TM gap above band 1 of a hexagonal photonic crystal of round rods, with plane group p3m1

Light in the plane of an infinite crystal obeys −∇²E = (2πν)² εE, for the field perpendicular to the plane, where ν is 1 over the vacuum wavelength. The cell is spanned by two unit vectors 120° apart. With centres in fractional coordinates, ε = 9 in discs of radius 0.12 centred at (0.15, 0.3), (0.15, 0.85) and (0.7, 0.85); and ε = 1 elsewhere. Bound max ν₁(k) and min ν₂(k) over the Brillouin zone.

Bounds, including that on |k|, are rounded outwards (lower ones down, upper ones up). So are the percentages that bound gap/midgap, which come from the printed bounds on ν.

Wave vectors are listed in the reciprocal basis, so exp(2πi G·r) is periodic for integers G = (h, j), and |G|² = (4/3)[h² + hj + j²]. The discs fill f = 3×π×0.12²/(√3/2) ≈ 0.1567 of the cell. So ε has mean 2.254 and Fourier coefficients 8 × f F S, where F = 2J₁(x)/x at x = 2π|G| × radius, and S is the mean of exp(−2πi G·r) over the centres. These are the first few, with each entry calculated from unrounded values:

G | G² | x | F | S | coefficient
(1, 0) | 4/3 | 0.87 | 0.908 | 0.289 − 0.222i | 0.329 − 0.253i
(1, 1) | 4 | 1.51 | 0.741 | −0.301 | −0.280
(2, 0) | 16/3 | 1.74 | 0.666 | −0.476 − 0.830i | −0.397 − 0.693i
(2, 1) | 28/3 | 2.30 | 0.468 | −0.074 − 0.407i | −0.043 − 0.239i
(3, 0) | 12 | 2.61 | 0.358 | −0.364 − 0.402i | −0.164 − 0.180i
(2, 2) | 16 | 3.02 | 0.221 | 0.873 | 0.242
(3, 1) | 52/3 | 3.14 | 0.182 | 0.214 + 0.119i | 0.049 + 0.027i

Write [g] for a function's matrix in the kept plane waves. Ritz's method, with [ε], gives upper bounds. By Cauchy–Schwarz, multiplication by a positive g is at least the operator that is [1/g]⁻¹ on those waves and 0 on the rest. Apply that to g = c − ε, with a constant c > 9. The omitted waves then decouple and see ε = c. So replacing [ε] by c − [1/g]⁻¹ gives lower bounds, so long as each omitted wave has |k + G|² ≥ cν².

For example, at k = (1/2, 0) keep the two waves with |k + G|² = 1/3, the next having 1. The better standing wave puts 0.1567 + 0.0519 of its square in the discs, so its Ritz value is ν² ≈ (1/3)/(0.2086×9 + 0.7914×1), and ν₁ ≤ 0.354. For ν = 0.274, c ≈ 13.32, and the replacement's larger eigenvalue is c − 1/(0.2086×0.23148 + 0.7914×0.081169) ≈ 4.433, at most |k|²/ν² ≈ 4.440. So ν₁ ≥ 0.274 there.

Symmetry and time reversal leave 1/12 of the zone, a triangle with corners Γ = (0, 0), M = (1/2, 0) and K = (1/3, 1/3). There |k| ≤ 0.6667, so c = (least omitted |G| − 0.6667)²/0.58², rounded down, serves up to ν = 0.58. Where a coarse search puts the edges:

waves | next G² | c | ν₁ at K | ν₂ at M | time
13 | 16/3 | 8.02 | ≤ 0.383, no lower bound | ≤ 0.400, no lower bound | 3 ms
43 | 52/3 | 36.3 | [0.3678, 0.3734] | [0.3853, 0.3910] | 9 ms
121 | 48 | 116 | [0.3718, 0.3731] | [0.3893, 0.3904] | 48 ms
349 | 388/3 | 340 | [0.37266, 0.37287] | [0.39007, 0.39027] | 0.7 s

With 349 waves, the symmetry points and corners have:

k | vacuum ν² | ν₁ | ν₂
Γ | 0, 4/3 (×6) | [0.000, 0.001] | [0.542, 0.544]
M | 1/3 (×2) | [0.338, 0.339] | [0.390, 0.391]
K | 4/9 (×3) | [0.372, 0.373] | [0.404, 0.406]

The quadratic form is convex in k. So on a triangle, the top Ritz value in the centre's lowest state is greatest at a corner, and bounds ν₁ from above. Five triangles give ν₁ ≤ 0.3939:

corners | its ν there
Γ, M, (1/6, 1/6) | 0.0375, 0.3737, 0.2177
(1/6, 1/6), (1/3, 1/12), (1/4, 1/4) | 0.2198, 0.2823, 0.3173
(1/4, 1/4), (1/3, 1/12), (1/3, 5/24) | 0.3152, 0.2834, 0.3398
(1/4, 1/4), (1/3, 5/24), K | 0.3204, 0.3385, 0.3918
(1/3, 1/12), M, K | 0.2966, 0.3469, 0.3939

For ν₂, take the lower-bound form, replace it by its tangent in k at the centre, and add a large penalty, of rank one, on its own lowest state there. The least eigenvalue is then at most ν₂², and concave in k, so it's least at a corner. Five triangles give ν₂ ≥ 0.3634:

corners | its ν there
Γ, (1/4, 0), (1/6, 1/6) | 0.5357, 0.4908, 0.4804
(1/6, 1/6), (1/3, 1/12), K | 0.4797, 0.4365, 0.3762
(1/4, 0), (1/3, 1/12), (1/6, 1/6) | 0.4916, 0.4374, 0.4836
(1/4, 0), M, (1/3, 1/12) | 0.4877, 0.3634, 0.4398
(1/3, 1/12), M, K | 0.4299, 0.3726, 0.3789

Now bisect the worst cell repeatedly, each half keeping its parent's bound if that is better.

triangles | max ν₁ ≤ | min ν₂ ≥ | gap/midgap ≥ | time
1 + 1 | 0.4200 | 0.3475 | not proved | 0.3 s
5 + 5 | 0.3939 | 0.3634 | not proved | 2.3 s
20 + 20 | 0.3734 | 0.3874 | 3.6% | 9.4 s
80 + 80 | 0.3729 | 0.3900 | 4.4% | 36 s

So 0.3729 < ν < 0.3900 has no TM mode. Conversely ν₁ ≥ 0.37266 at K and ν₂ ≤ 0.39027 at M, which encloses both edges and limits the ratio to 4.7%. Before rounding, the cutoff's uncertainty in those two levels makes up nearly all of the enclosures' combined width. Those two Ritz states hold 80% and 70% of their electric energy where ε = 9.

TE modes fill this gap: band 1 runs from 0 at Γ to above 0.546 at K.

With 151 waves and other sizes:

radius | max ν₁ | min ν₂
0.105 | [0.401, 0.404] | [0.416, 0.418]
0.115 | [0.381, 0.383] | [0.397, 0.400]
0.125 | [0.362, 0.364] | [0.380, 0.382]
0.135 | [0.345, 0.347] | [0.364, 0.366]